Classical spins with Kitaev, Dzyaloshinskii–Moriya and single-ion terms on the fcc lattice, with J₁, K₁, D₁ and A

The infinite fcc lattice consists of the integer points (x, y, z) with x + y + z even, with metric R² = x² + y² + z². Each site has a classical unit vector S in three dimensions, and each pair of class 1 has the energy J₁ S·S′ + K₁ S_γS′_γ + D₁ n·(S×S′). For the separation (x, y, z) from S to S′, n is the shortest integer vector along it, and γ is the axis on which n vanishes. Each site adds A S_z².

class | R² | example | pairs per site
1 | 2 | (0,0,0) to (1,1,0) | 6

Bound the ground-state energy per site, E₀, for (J₁, K₁, D₁, A) = (5, −6, 6, 1), (−6, 1, 2, −3), (−2, −5, 2, −3) and (3, 5, 6, 2).

Decimal bounds, including those on singular values, are rounded outwards (lower ones down, upper ones up). Gaps come from the printed bounds.

The Luttinger–Tisza method relaxes |S| = 1 on every site to ⟨|S|²⟩ = 1 on average. The energy is then a quadratic form in Fourier modes, so E₀ ≥ min λ(k), where λ is the lowest eigenvalue of Λ = ½ Σ M e^(ik·r), summed over the separations r, with M the matrix of a bond S·MS′ (and twice the single-ion matrix at r = 0). Here k·r = ux + vy + wz. The nonzero upper entries are
Λ(x,x) = 2J₁(cos u cos v + cos u cos w + cos v cos w) + 2K₁ cos v cos w
Λ(x,y) = 2D₁(i cos u sin w + i cos v sin w)
Λ(x,z) = −2D₁(i cos u sin v + i sin v cos w)
Λ(y,y) = 2J₁(cos u cos v + cos u cos w + cos v cos w) + 2K₁ cos u cos w
Λ(y,z) = 2D₁(i sin u cos v + i sin u cos w)
Λ(z,z) = 2J₁(cos u cos v + cos u cos w + cos v cos w) + 2K₁ cos u cos v + A

Symmetric points of the zone, with some exact eigenvalues, are:
k₁ = (0°, 0°, 0°): 6J₁ + 2K₁ (×2), 6J₁ + 2K₁ + A
k₂ = (180°, 0°, 0°): −2J₁ − 2K₁, A − 2J₁ − 2K₁, 2K₁ − 2J₁
k₃ = (0°, 0°, 180°): −2J₁ − 2K₁ (×2), 2K₁ + A − 2J₁
k₄ = (180°, 0°, 90°): A − 2J₁ − 2K₁, −2J₁ (×2)
k₅ = (90°, 90°, 90°): 0 (×2), A

For (5, −6, 6, 1), the largest singular value of M is at most 11.718 in class 1, and the single-ion term is at least 0, so term by term E₀ ≥ −6·11.718 ≥ −70.31.
In floating point, λ = 18, −22, −21, −10, 0 at the symmetric points. The least found is −22, at k₂. A grid of N steps along each reciprocal period misses at most B(2π/N)²/8, where B sums bounds on Λ's second derivatives in those phases. With B = 105, the grids N = 8, 64, 8192 (refined only where needed, in interval arithmetic) each have the least λ = −22, and so prove E₀ ≥ −30.1, −22.13, −22.0001, in 0.3 s.
Collinear spins with periods (1,0,1), (1,0,−1), (0,2,0), pointing along [0,1,0] at (0,0,0); [0,−1,0] at (1,1,0), have energies per site, coupling by coupling, of (−10, −12, 0, 0) and E = −22. So −22.0001 ≤ E₀ ≤ −22. Relative to the size of the upper bound, the gaps were 220% (terms) and 0.00045% (Luttinger–Tisza, all from the grid and rounding).

For (−6, 1, 2, −3), the largest singular value of M is at most 6.685 in class 1, and the single-ion term is at least −3, so term by term E₀ ≥ −6·6.685 − 3 ≥ −43.11.
Here λ = −37, 7, 10, 7, −3 at the symmetric points. The least found is −37.3173, at k = (17°, 0°, 0°). With B = 75, the grids N = 8, 64, 8192 have the least λ = −37, −37.3173, −37.3173, and so prove E₀ ≥ −42.8, −37.408, −37.3174, in 0.5 s. The eigenvector there is elliptical, with axis ratio 0.55.
Parallel spins along (0,0,1) have energies (−36, 2, 0, −3) and E = −37. So −37.3174 ≤ E₀ ≤ −37. The gaps were 17% (terms) and 0.86% (Luttinger–Tisza).

For (−2, −5, 2, −3), the largest singular value of M is at most 7.816 in class 1, and the single-ion term is at least −3, so term by term E₀ ≥ −6·7.816 − 3 ≥ −49.90.
Here λ = −25, −6, −9, 4, −3 at the symmetric points. The least found is −25.6463, at k = (17.1°, 17.1°, 0°). With B = 57, the grids N = 8, 64, 8192 have the least λ = −25.0110, −25.6461, −25.64629, and so prove E₀ ≥ −29.5, −25.715, −25.6463, in 0.4 s. The eigenvector there is elliptical, with axis ratio 0.68.
Parallel spins along (0,0,1) have energies (−12, −10, 0, −3) and E = −25. Coplanar spins at azimuth k·r on the site at r, with k = (−19.1°, 19.1°, 0°), all at polar angle 90° (as whenever none is given), turning right-handedly about (1,−1,0) and averaged over a common phase, have energies (−11.1313, −9.1894, −3.6001, −3/2) and E ≤ −25.4208. So −25.6463 ≤ E₀ ≤ −25.4208. The gaps were 96% (terms) and 0.89% (Luttinger–Tisza).

For (3, 5, 6, 2), the largest singular value of M is at most 12.612 in class 1, and the single-ion term is at least 0, so term by term E₀ ≥ −6·12.612 ≥ −75.68.
Here λ = 28, −16, −16, −14, 0 at the symmetric points. The least found is −26.5576, at k = (0°, 0°, 132.5°). With B = 114, the grids N = 8, 64, 8192 have the least λ = −26.5269, −26.5334, −26.5576, and so prove E₀ ≥ −35.4, −26.68, −26.5577, in 0.3 s.
Coplanar spins, optimized in the 8-site cell with periods (1,1,0), (1,−1,0), (0,0,8) (directions not listed), have energies (−2.48528, −7.07107, −16.97056, 0) and E ≤ −26.5269. Coplanar spins with k = (0°, 0°, −132.5°), turning right-handedly about (0,0,1) and averaged over a common phase, have energies (−2.10708, −6.75590, −17.69466, 0) and E ≤ −26.5576. So −26.5577 ≤ E₀ ≤ −26.5576. The gaps were 185% (terms) and 0.00038% (Luttinger–Tisza, all from the grid and rounding).